Bounding an observable with 2-RDM conditions: 8 electrons in 7 orbitals of the molecule C=C=COCCl

The molecule C₄H₅ClO (SMILES C=C=COCCl, with its heavy atoms numbered from the left). Bond lengths in Å: C5–Cl 1.81; C5–H10 1.10; C5–H11 1.09. We keep 8 electrons in 7 localized RHF/6-31G* orbitals, and freeze the other 46. Filled in the mean field: 1 = σ(C5–Cl), 2 = σ(C5–H10), 3 = σ(C5–H11), 4 = p(Cl). Empty: 5 = σ*(C5–Cl), 6 = σ*(C5–H10), 7 = σ*(C5–H11).

H = Σ h_pq E_pq + ½ Σ (pq|rs)(E_pq E_rs − δ_qr E_ps), where E_pq = a_p†a_q + b_p†b_q, and a and b annihilate up and down electrons. Our bounds are for this finite model, defined by these rounded integrals, with h_pq = h_qp, (pq|rs) = (qp|rs) = (rs|pq) and all others zero. Repulsion integrals under 15 were replaced by their mean field. All energies are in millihartree.
h11 = −3694, h22 = −3483, h33 = −3476, h44 = −2770, h55 = −2974, h66 = −2546, h77 = −2547, h12 = −130, h13 = −122, h14 = 29, h15 = −227, h16 = −56, h17 = −52, h23 = −144, h24 = 40, h25 = −68, h26 = −373, h27 = −59, h34 = −35, h35 = −65, h36 = −57, h37 = −381, h46 = −15, h56 = 38, h57 = 42, h67 = 16
(11|11) = 623, (11|22) = 373, (11|33) = 372, (11|44) = 434, (11|55) = 528, (11|66) = 366, (11|77) = 367, (22|22) = 715, (22|33) = 411, (22|44) = 240, (22|55) = 414, (22|66) = 642, (22|77) = 414, (33|33) = 715, (33|44) = 238, (33|55) = 415, (33|66) = 413, (33|77) = 646, (44|44) = 526, (44|55) = 376, (44|66) = 236, (44|77) = 234, (55|55) = 524, (55|66) = 409, (55|77) = 411, (66|66) = 630, (66|77) = 412, (77|77) = 638
(14|14) = 29, (15|15) = 131, (23|23) = 15, (25|25) = 24, (26|26) = 157, (27|27) = 20, (35|35) = 24, (36|36) = 20, (37|37) = 158, (45|45) = 16, (56|56) = 23, (57|57) = 23, (67|67) = 20
(11|12) = 27, (11|13) = 24, (11|25) = 31, (11|26) = 74, (11|35) = 30, (11|37) = 75, (11|67) = −20, (22|14) = −15, (22|15) = 105, (22|16) = 28, (22|23) = 17, (22|35) = −16, (22|36) = 28, (22|37) = 98, (22|57) = −30, (33|15) = 106, (33|17) = 26, (33|23) = 17, (33|25) = −16, (33|26) = 97, (33|27) = 29, (33|56) = −30, (44|15) = −91, (44|25) = 19, (44|26) = 23, (44|35) = 18, (44|37) = 25, (44|46) = 15, (55|12) = 19, (55|13) = 17, (55|15) = 56, (55|25) = 19, (55|26) = 97, (55|35) = 18, (55|37) = 98, (55|67) = −19, (66|15) = 105, (66|16) = 22, (66|36) = 21, (66|37) = 99, (66|46) = −15, (66|57) = −22, (77|15) = 106, (77|17) = 20, (77|26) = 99, (77|27) = 21, (77|56) = −22
(12|25) = 16, (13|35) = 16, (14|45) = −19, (15|26) = 43, (15|37) = 43, (17|57) = 15, (23|27) = 15, (23|36) = 15, (25|56) = 20, (26|37) = 42, (27|67) = 17, (35|57) = 20, (36|67) = 17

We want two-sided bounds on A = E53, the one-electron density matrix element between σ(C5–H11) and σ*(C5–Cl), in the lowest singlet. Which conditions matter for it? The variational 2-RDM (two-electron reduced density matrix) lower bound, or bootstrap, is a semidefinite program. Its unknowns are the one- and two-body moments (expectation values), and it minimizes ⟨H⟩ under conditions that the true state meets. The moments that it finds, the minimizer, need not be those of any state. They can be taken real, and averaged over spin rotations. We start with the sum rules ⟨N⟩ = 8, ⟨E_pq N⟩ = 8⟨E_pq⟩ and ⟨S²⟩ = 0, and with ⟨O†O⟩ ≥ 0 for every O that removes two electrons (the P condition), adds two (Q) or moves one (G). To bound A, we minimize ⟨A⟩ or ⟨−A⟩ instead, with the ceiling ⟨H⟩ ≤ −16132.73, which is just above the energy of the trial state. At each step we try further conditions, going on to larger ones, up to a limit, if none gains much. We shortlist them by their results, and from that list keep the cheapest that narrows the range at least three quarters as much as the best. Tables also give the gain in the energy bound.

For orbital 1, say, α1 = a1†a1, β1 = b1†b1, α1′ = 1 − α1, n1 = E11, m1 = 2 − n1, S1 is its spin, and z1, s1 and d1 project on zero, single and double occupation. A configuration lists the number of electrons in each orbital. We compare with a trial state, here the lowest singlet eigenvector, at −16132.735. Its main configurations, with their weights rounded down, are 2222000 97.1%, 0222200 0.81%, 2202002 0.74%, 2022020 0.73%, 1122110 0.13%, 1212101 0.13%. Numbers are computed in floating point unless they are called proved. Proved bounds are rounded outwards. Unproved energies and gains can be off by 1 in their last digit, as we round them so that they add up. Working uses the printed numbers, an expectation value given without working uses the unrounded moments, and a 0 may be a small number rounded.

The trial state has ⟨A⟩ = 0.0035. Adding λA to H, made Hermitian, would change its energy by λ⟨A⟩ − ½χλ² to second order, with χ = 1.47 per hartree. So actual states with a small extra energy g can shift ⟨A⟩ by about √(2χg). P, Q and G bound the energy by −16135.123, which is g = 2.393 below the ceiling, and that suggests a range of ±0.0839. Diagonalizing H + λA for all λ shows that actual singlet states within that g shift it by −0.0840 and +0.0837 at most.

Step 1. The range is −0.0805 to 0.0893, a width of 0.1698. We always look at the end that is further from the trial state's value. Here that is the upper end, the minimizer of ⟨−A⟩. We show a few of the moments, rounded, in units of 10⁻⁴. We mostly pick ones that differ a lot from the trial state's, or that A or a test below depends on.
moment | meaning | trial state | minimizer
m3n5 | holes in σ(C5–H11) times electrons in σ*(C5–Cl) | 27 | 168
m3n7 | holes in σ(C5–H11) times electrons in σ*(C5–H11) | 331 | 371
S3·S5 | spin correlation of σ(C5–H11) and σ*(C5–Cl) | 0 | −41
S5·S7 | spin correlation of σ*(C5–Cl) and σ*(C5–H11) | 0 | 12
E53 | an electron from σ(C5–H11) to σ*(C5–Cl) | 35 | 893
E62² | a pair from σ(C5–H10) to σ*(C5–H10) | −1730 | −1779
E73E75 | electrons from σ(C5–H11) to σ*(C5–H11) and from σ*(C5–Cl) to σ*(C5–H11) | −2 | −82
Against the trial state, the minimizer changes the terms of H that move no electrons by +6.37. Among the others, it saves most on moving a pair from σ(C5–H10) to σ*(C5–H10) (−0.77), then a pair from σ(C5–H11) to σ*(C5–H11) (−0.71), then a pair from σ(C5–H11) to σ*(C5–Cl) (−0.60).
With K = n5 + n6 + n7 electrons excited, ⟨K(K − 1)⟩/⟨K⟩ would be 1 for double excitations alone. It is 1.04 in the trial state and 1.74 in the minimizer, whose excitations come in larger bunches.

In the first two steps we search separately for broken equations ⟨[H, E_pq]⟩ = 0, and may reserve a numbered test for one of them, even if other kinds of test promise more. To find the other numbered tests, we scan thousands of simple inequalities at the minimizer, and pick a few that it breaks, favouring short ones with a large estimated gain.

(1) An eigenstate's energy doesn't change to first order when σ*(C5–Cl) is rotated into σ(C5–H11), so ⟨[H, E35]⟩ = 0. We write out the commutator's largest terms, with the moments as plain numbers, and add the others last.
⟨[H, E35]⟩ = ⟨−688 E53 + 2 + 26 E71E53 − 110 E52 + 60 m1 − 30 m1n5 + 135 E73E75 + …⟩ = −688(0.0893) + 2 + 26(0.0648) − 110(−0.0118) + 60(0.0214) − 30(0.0403) + 135(−0.0082) + 2.11 ≈ −55.38, which is impossible.

Erdahl's T1 condition is ⟨O†O + OO†⟩ ≥ 0 for any sum O of products of three annihilators. The three-body terms cancel.
(2) This tests the amplitude for moving a pair from σ(C5–H10) to σ(C5–H11) with the T1 operators u = a3b3a7, v = a2b2a7 and w = a1b1a7, writing (u,v) for ⟨u†v + vu†⟩.
(u,u) = ⟨α3β3α7 + α3′β3′α7′⟩ = ⟨α7 + α3′β3′ − α3′α7 − β3′α7⟩ = 99 + 91 − 97 − 88 = 5
(v,v) = ⟨α2β2α7 + α2′β2′α7′⟩ = ⟨α7 + α2′β2′ − α2′α7 − β2′α7⟩ = 99 + 90 − 22 − 23 = 144
(w,w) = ⟨α1β1α7 + α1′β1′α7′⟩ = ⟨α7 + α1′β1′ − α1′α7 − β1′α7⟩ = 99 + 88 − 29 − 17 = 141
(u,v) = ⟨a3†b3†b2a2⟩ = 40
(u,w) = ⟨a3†b3†b1a1⟩ = 19
(v,w) = ⟨a2†b2†b1a1⟩ = 17
For O = 9u − 2v − w, (O,O) = 81(5) + 4(144) + 141 − 36(40) − 18(19) + 4(17) = −592, which is impossible. The trial state gives 345.

(3) The spin of σ*(C5–Cl) can couple to σ*(C5–H11) only while that holds one electron, and S5·S7 is −¾ in a singlet and ¼ in a triplet. So S5·S7 ≤ ¼ s7.
⟨¼ s7 − S5·S7⟩ = ¼(27) − 12 = −5.25, which is impossible. The trial state gives 5.9.

T2 is like T1, but for products of a creator followed by two annihilators. T2′ extends T2 by letting each of its two squares add its own single annihilators, on any of the same orbitals, to O. Braces limit O to some orbitals. Three sets in braces give the orbitals for each of O's three factors. Doublet or quartet limits O to that spin. We can ask that a few orbitals have a positive reduced density matrix, with only the electron numbers and spins that the other orbitals can complete. Its higher moments are new unknowns, shared with any other condition on those orbitals. The Brillouin conditions are ⟨[H, E_pq]⟩ = 0, which holds in any eigenstate.
A condition's cost is its number of Lagrange multipliers: one for an equation or inequality, and r(r + 1)/2 for each spin block with r rows, which makes 3724 for P, Q and G.
To search for good orbitals for a type of condition, we estimate the gains of many choices for the end that we look at, solve with up to three of the most promising, and list the best for that end. Other candidates may just take the orbitals of a numbered test. In all we solve with 16 conditions, and list 8.
condition | cost | energy gain | least ⟨A⟩ | greatest ⟨A⟩ | width
(1) alone | 1 | 0.000 | −0.0200 | 0.0284 | 0.0484
(2) alone | 1 | 0.135 | −0.0783 | 0.0864 | 0.1647
density matrix of {5,7} | 15 | 0.013 | −0.0804 | 0.0890 | 0.1694
Brillouin conditions | 21 | 0.000 | −0.0125 | 0.0196 | 0.0321
T2 on {5,7} | 39 | 0.006 | −0.0805 | 0.0892 | 0.1697
T1 on {7}{1,2,3}{1,2,3} | 51 | 0.161 | −0.0776 | 0.0859 | 0.1635
quartet T2 on {2,3,5,7}†{2,6,7}{3,6,7} | 300 | 0.587 | −0.0714 | 0.0793 | 0.1507
T2′ on {1,3,5,7}†{7}{3,5} | 336 | 0.120 | −0.0788 | 0.0866 | 0.1654
The Brillouin conditions close 0% of the energy gap, but 81% of the range. We keep (1) alone.

Step 2. We look at the upper end, the minimizer of ⟨−A⟩.
moment | meaning | trial state | minimizer
z3 | σ(C5–H11) empty | 79 | 98
m2n5 | holes in σ(C5–H10) times electrons in σ*(C5–Cl) | 27 | 154
E52 | an electron from σ(C5–H10) to σ*(C5–Cl) | 5 | −479
E53 | an electron from σ(C5–H11) to σ*(C5–Cl) | 35 | 284
E73² | a pair from σ(C5–H11) to σ*(C5–H11) | −1736 | −1794
⟨K(K − 1)⟩/⟨K⟩ is 1.88, against 1.04 in the trial state.

(4) An eigenstate's energy doesn't change to first order when σ(C5–H10) is rotated into σ*(C5–Cl), so ⟨[H, E52]⟩ = 0.
⟨[H, E52]⟩ = ⟨690 E52 + 110 E53 − 62 m1 − 40 E54 + 31 m1n5 − 28 E61E52 + 84 E51 + …⟩ = 690(−0.0479) + 110(0.0284) − 62(0.0221) − 40(−0.0326) + 31(0.0412) − 28(0.0346) + 84(−0.0111) + (−0.76) ≈ −31.38, which is impossible.

(5) The spin of σ(C5–H11) can't pair fully with σ*(C5–Cl) and σ*(C5–H11) at once. They have spin j ≤ 1, and its product with a spin ½ is at least −(j + 1)/2. So S3·(S5 + S7) ≥ −s3.
⟨s3 + S3·S5 + S3·S7⟩ = 24 + (−15) + (−14) = −5, which is impossible. The trial state gives 8.8.

We solve with 12 conditions, and list 6.
condition | cost | energy gain | least ⟨A⟩ | greatest ⟨A⟩ | width
(4) alone | 1 | 0.000 | −0.0163 | 0.0246 | 0.0409
Brillouin conditions | 21 | 0.000 | −0.0125 | 0.0196 | 0.0321
density matrix of {3,5,7} | 105 | 0.241 | −0.0189 | 0.0261 | 0.0450
doublet T1 on {3,5}{1,5,7}{3,5,7} | 136 | 0.255 | −0.0191 | 0.0263 | 0.0454
quartet T1 on {1,2,3,5,6,7} | 210 | 0.283 | −0.0186 | 0.0268 | 0.0454
T1 on {1,3,5,7} | 220 | 0.427 | −0.0183 | 0.0251 | 0.0434
We keep the Brillouin conditions.

Step 3. We look at the upper end, the minimizer of ⟨−A⟩.
moment | meaning | trial state | minimizer
d5 | σ*(C5–Cl) doubly occupied | 91 | 117
m2n5 | holes in σ(C5–H10) times electrons in σ*(C5–Cl) | 27 | 171
m2n6 | holes in σ(C5–H10) times electrons in σ*(C5–H10) | 329 | 363
E53 | an electron from σ(C5–H11) to σ*(C5–Cl) | 35 | 196
E73² | a pair from σ(C5–H11) to σ*(C5–H11) | −1736 | −1814
⟨K(K − 1)⟩/⟨K⟩ is 2.03, against 1.04 in the trial state.

(6) This tests the amplitude for moving a pair from σ(C5–H10) to σ(C5–H11) with the T1 operators u = a2b2a6 and v = a3b3a6.
(u,u) = ⟨α2β2α6 + α2′β2′α6′⟩ = ⟨α6 + α2′β2′ − α2′α6 − β2′α6⟩ = 96 + 89 − 96 − 86 = 3
(v,v) = ⟨α3β3α6 + α3′β3′α6′⟩ = ⟨α6 + α3′β3′ − α3′α6 − β3′α6⟩ = 96 + 101 − 27 − 26 = 144
(u,v) = ⟨a3†b3†b2a2⟩ = 39
For O = 5u − v, (O,O) = 25(3) + 144 − 10(39) = −171, which is impossible. The trial state gives 85.

(7) W = 3 S1·S5 − 5 S5·S7 vanishes unless σ*(C5–Cl) has an unpaired electron. If only orbital 1 has one too, W ≥ −9/4, and if only 7 has, W ≥ −5/4. If both have, W is −½ in the quartet and −3 or 4 in the doublets. So W ≥ −3 s5.
⟨3 s5 + 3 S1·S5 − 5 S5·S7⟩ = 3(27) + 3(−18) − 5(12) = −33, which is impossible. The trial state gives 21.4.

Three-positivity is ⟨O†O⟩ ≥ 0 for every O with terms of degree one and three, with the three-body moments as new unknowns.
We solve with 24 conditions, and list 10. From a long list like this one we also drop some at random, but never the best of all for that end.
condition | cost | energy gain | least ⟨A⟩ | greatest ⟨A⟩ | width
(7) alone | 1 | 0.032 | −0.0125 | 0.0195 | 0.0320
(6) alone | 1 | 0.105 | −0.0122 | 0.0193 | 0.0315
(6) with any coefficients | 3 | 0.105 | −0.0122 | 0.0193 | 0.0315
density matrix of {1,5,7} | 105 | 0.202 | −0.0120 | 0.0186 | 0.0306
T1 on {1,3,5,7} | 220 | 0.432 | −0.0106 | 0.0172 | 0.0278
T2 on {1,2,3,6}†{2,3}{6,7} | 664 | 0.353 | −0.0115 | 0.0182 | 0.0297
T1 on {2,3,5,6,7} | 875 | 1.159 | −0.0071 | 0.0142 | 0.0213
three-positivity on {2,3,6} | 1094 | 0.386 | −0.0115 | 0.0180 | 0.0295
quartet T2 on {1,2,3,5,6,7}†{2,5,6,7}{3,5,6,7} | 1830 | 1.324 | −0.0058 | 0.0129 | 0.0187
T1 on {3,6,7}{1,5,6,7}{1,2,3,5,7} | 1901 | 1.307 | −0.0053 | 0.0125 | 0.0178
We keep T1 on {2,3,5,6,7}.

Step 4. We look at the upper end, the minimizer of ⟨−A⟩.
moment | meaning | trial state | minimizer
m1m2 | holes in σ(C5–Cl) times holes in σ(C5–H10) | 19 | 130
m2n5 | holes in σ(C5–H10) times electrons in σ*(C5–Cl) | 27 | 159
n5n6 | electrons in σ*(C5–Cl) times electrons in σ*(C5–H10) | 18 | 150
E53 | an electron from σ(C5–H11) to σ*(C5–Cl) | 35 | 142
E51² | a pair from σ(C5–Cl) to σ*(C5–Cl) | −1818 | −1886
⟨K(K − 1)⟩/⟨K⟩ is 1.73, against 1.04 in the trial state.

(8) This tests the amplitude for moving two electrons from σ(C5–H10) and σ*(C5–Cl) to σ(C5–Cl) and σ*(C5–H10) with the T1 operators u = a1b2a6, v = a2b5a6 and w = a2b2a5.
(u,u) = ⟨α1β2α6 + α1′β2′α6′⟩ = ⟨α6 + α1′β2′ − α1′α6 − β2′α6⟩ = 93 + 33 − 32 − 80 = 14
(v,v) = ⟨α2β5α6 + α2′β5′α6′⟩ = ⟨α2′ − α2′β5 − α2′α6 + β5α6⟩ = 95 − 41 − 91 + 38 = 1
(w,w) = ⟨α2β2α5 + α2′β2′α5′⟩ = ⟨α5 + α2′β2′ − α2′α5 − β2′α5⟩ = 123 + 83 − 39 − 41 = 126
(u,v) = ⟨a2†b5†b2a1⟩ = −4
(u,w) = ⟨a1†a6†a5a2⟩ = −44
(v,w) = ⟨a6†b5†b2a5⟩ = −3
For O = 3u + 3v + w, (O,O) = 9(14) + 9(1) + 126 + 18(−4) + 6(−44) + 6(−3) = −93, which is impossible. The trial state gives 70.

(9) This tests the amplitude for moving an electron from σ(C5–Cl) to σ*(C5–H10) with the T2 operators u = b1†a2a6, v = b6†a2a6 and w = b2†a1a6.
(u,u) = ⟨β1′α2α6 + β1α2′α6′⟩ = ⟨α2′ − β1′α2′ + β1′α6 − α2′α6⟩ = 95 − 33 + 32 − 91 = 3
(v,v) = ⟨α2α6β6′ + α2′α6′β6⟩ = ⟨α6 − α2′α6 + α2′β6 − α6β6⟩ = 93 − 91 + 80 − 79 = 3
(w,w) = ⟨α1β2′α6 + α1′β2α6′⟩ = ⟨α1′ − α1′β2′ − α1′α6 + β2′α6⟩ = 113 − 33 − 32 + 80 = 128
(u,v) = ⟨b6†b1α2′ − b6†b1α6⟩ = 6 − (−1) = 7
(u,w) = ⟨−a2†b2†b1a1⟩ = −11
(v,w) = ⟨−a1†b6†b2a2⟩ = 1
For O = 8u − 8v + w, (O,O) = 64(3) + 64(3) + 128 − 128(7) + 16(−11) − 16(1) = −576, which is impossible. The trial state gives 175.

We solve with 22 conditions, and list 10.
condition | cost | energy gain | least ⟨A⟩ | greatest ⟨A⟩ | width
(8) alone | 1 | 0.019 | −0.0071 | 0.0141 | 0.0212
(9) alone | 1 | 0.025 | −0.0070 | 0.0141 | 0.0211
(9) with any coefficients | 6 | 0.029 | −0.0070 | 0.0141 | 0.0211
T2 on {1,5,7} | 423 | 0.040 | −0.0069 | 0.0139 | 0.0208
T1 on {1,2,3,5,7} | 875 | 0.216 | −0.0052 | 0.0126 | 0.0178
T2′ on {1,2,6}†{2,6}{1,2,5,6} | 1110 | 0.120 | −0.0066 | 0.0137 | 0.0203
density matrices of {1,2,5,6} and {1,3,5,7} | 1804 | 0.617 | −0.0030 | 0.0106 | 0.0136
T2 on {1,3,5}†{3,5,7}{1,2,3,5,7} | 2394 | 0.138 | −0.0056 | 0.0130 | 0.0186
T2′ on {1,2,5,6}†{2,5,6}{1,2,5,6} | 2646 | 0.192 | −0.0062 | 0.0135 | 0.0197
T1 on {1,2,3,5,6,7} | 2695 | 0.587 | −0.0032 | 0.0104 | 0.0136
We keep the density matrices of {1,2,5,6} and {1,3,5,7}.

Step 5. We look at the upper end, the minimizer of ⟨−A⟩.
moment | meaning | trial state | minimizer
m2m3 | holes in σ(C5–H10) times holes in σ(C5–H11) | 16 | 49
m3n6 | holes in σ(C5–H11) times electrons in σ*(C5–H10) | 18 | 49
E53 | an electron from σ(C5–H11) to σ*(C5–Cl) | 35 | 106
E51² | a pair from σ(C5–Cl) to σ*(C5–Cl) | −1818 | −1849
E71E53 | electrons from σ(C5–Cl) to σ*(C5–H11) and from σ(C5–H11) to σ*(C5–Cl) | 373 | 556

We solve with 19 conditions, and list 10.
condition | cost | energy gain | least ⟨A⟩ | greatest ⟨A⟩ | width
T2′ on {2,3,4} | 606 | 0.004 | −0.0029 | 0.0106 | 0.0135
quartet T2 on {1,2,3,5,7}†{2,5,6,7}{3,5,6,7} | 1275 | 0.034 | −0.0028 | 0.0103 | 0.0131
doublet T1 on {3,6,7}{1,2,6,7}{2,3,5,6,7} | 1540 | 0.040 | −0.0027 | 0.0102 | 0.0129
T1 on {3,6,7}{1,2,3,5,7}{1,2,5,6,7} | 2143 | 0.086 | −0.0023 | 0.0099 | 0.0122
T1 on {1,2,3,5,6,7} | 2695 | 0.120 | −0.0021 | 0.0096 | 0.0117
T2′ on {1,2,3,6} | 2928 | 0.017 | −0.0028 | 0.0104 | 0.0132
T2 on {1,2,3,5,6,7}†{2,3,6}{2,6,7} | 4236 | 0.044 | −0.0028 | 0.0103 | 0.0131
all of T1 | 6958 | 0.174 | −0.0017 | 0.0091 | 0.0108
T2 on {1,2,3,5,6,7}†{2,6,7}{1,2,3,6,7} | 9486 | 0.090 | −0.0025 | 0.0100 | 0.0125
T2′ on {1,2,3,5,7} | 10455 | 0.095 | −0.0023 | 0.0098 | 0.0121
We keep all of T1.

Step 6. We look at the upper end, the minimizer of ⟨−A⟩.
moment | meaning | trial state | minimizer
n5 | electrons in σ*(C5–Cl) | 209 | 224
m2m3 | holes in σ(C5–H10) times holes in σ(C5–H11) | 16 | 32
E53 | an electron from σ(C5–H11) to σ*(C5–Cl) | 35 | 91
E51² | a pair from σ(C5–Cl) to σ*(C5–Cl) | −1818 | −1842
E71E53 | electrons from σ(C5–Cl) to σ*(C5–H11) and from σ(C5–H11) to σ*(C5–Cl) | 373 | 510

The stability condition is ⟨[O†, [H, O]]⟩ ≥ 0 for every combination O of the E_pq, which keeps N and S and so can't lower the energy.
We solve with 15 conditions, and list 9.
condition | cost | energy gain | least ⟨A⟩ | greatest ⟨A⟩ | width
quartet T1 | 630 | 0.000 | −0.0017 | 0.0091 | 0.0108
T2′ on {2,4}†{2,3,4}{2,3,5} | 744 | 0.002 | −0.0017 | 0.0091 | 0.0108
density matrix of {2,3,4,6} | 902 | 0.005 | −0.0017 | 0.0091 | 0.0108
stability condition | 1225 | 0.000 | −0.0017 | 0.0091 | 0.0108
T2 on {2,3,4,6}†{2,3,6}{2,4,6} | 1896 | 0.002 | −0.0017 | 0.0091 | 0.0108
T1 on {1,2,3,4,5,6} | 2695 | 0.000 | −0.0017 | 0.0091 | 0.0108
T2′ on {1,2,3,5,6,7}†{2,6}{3,5,6,7} | 6156 | 0.056 | −0.0015 | 0.0088 | 0.0103
T2′ on {1,2,3,5,7} | 10455 | 0.040 | −0.0015 | 0.0088 | 0.0103
T2′ on {1,2,3,5,6,7}†{2,3,5,7}{2,3,5,6,7} | 14076 | 0.174 | −0.0006 | 0.0077 | 0.0083
We keep T2′ on {1,2,3,5,6,7}†{2,3,5,7}{2,3,5,6,7}.

For comparison, we add whole conditions to P, Q and G in place of ours.
condition | cost | energy gap | width | width with the Brillouin conditions too
all of T1 | 6958 | 0.555 | 0.0813 | 0.0123
all of T2′ | 74781 | 0.036 | 0.0221 | 0.0032

For the conditions that we kept, the Lagrange multipliers write A and −A as constants plus terms with nonnegative expectation values (sum-of-squares certificates, too long to print). Rounding them and the trial state, checking in exact arithmetic and rounding the result outwards proves −0.0007 ≤ ⟨A⟩ ≤ 0.0078.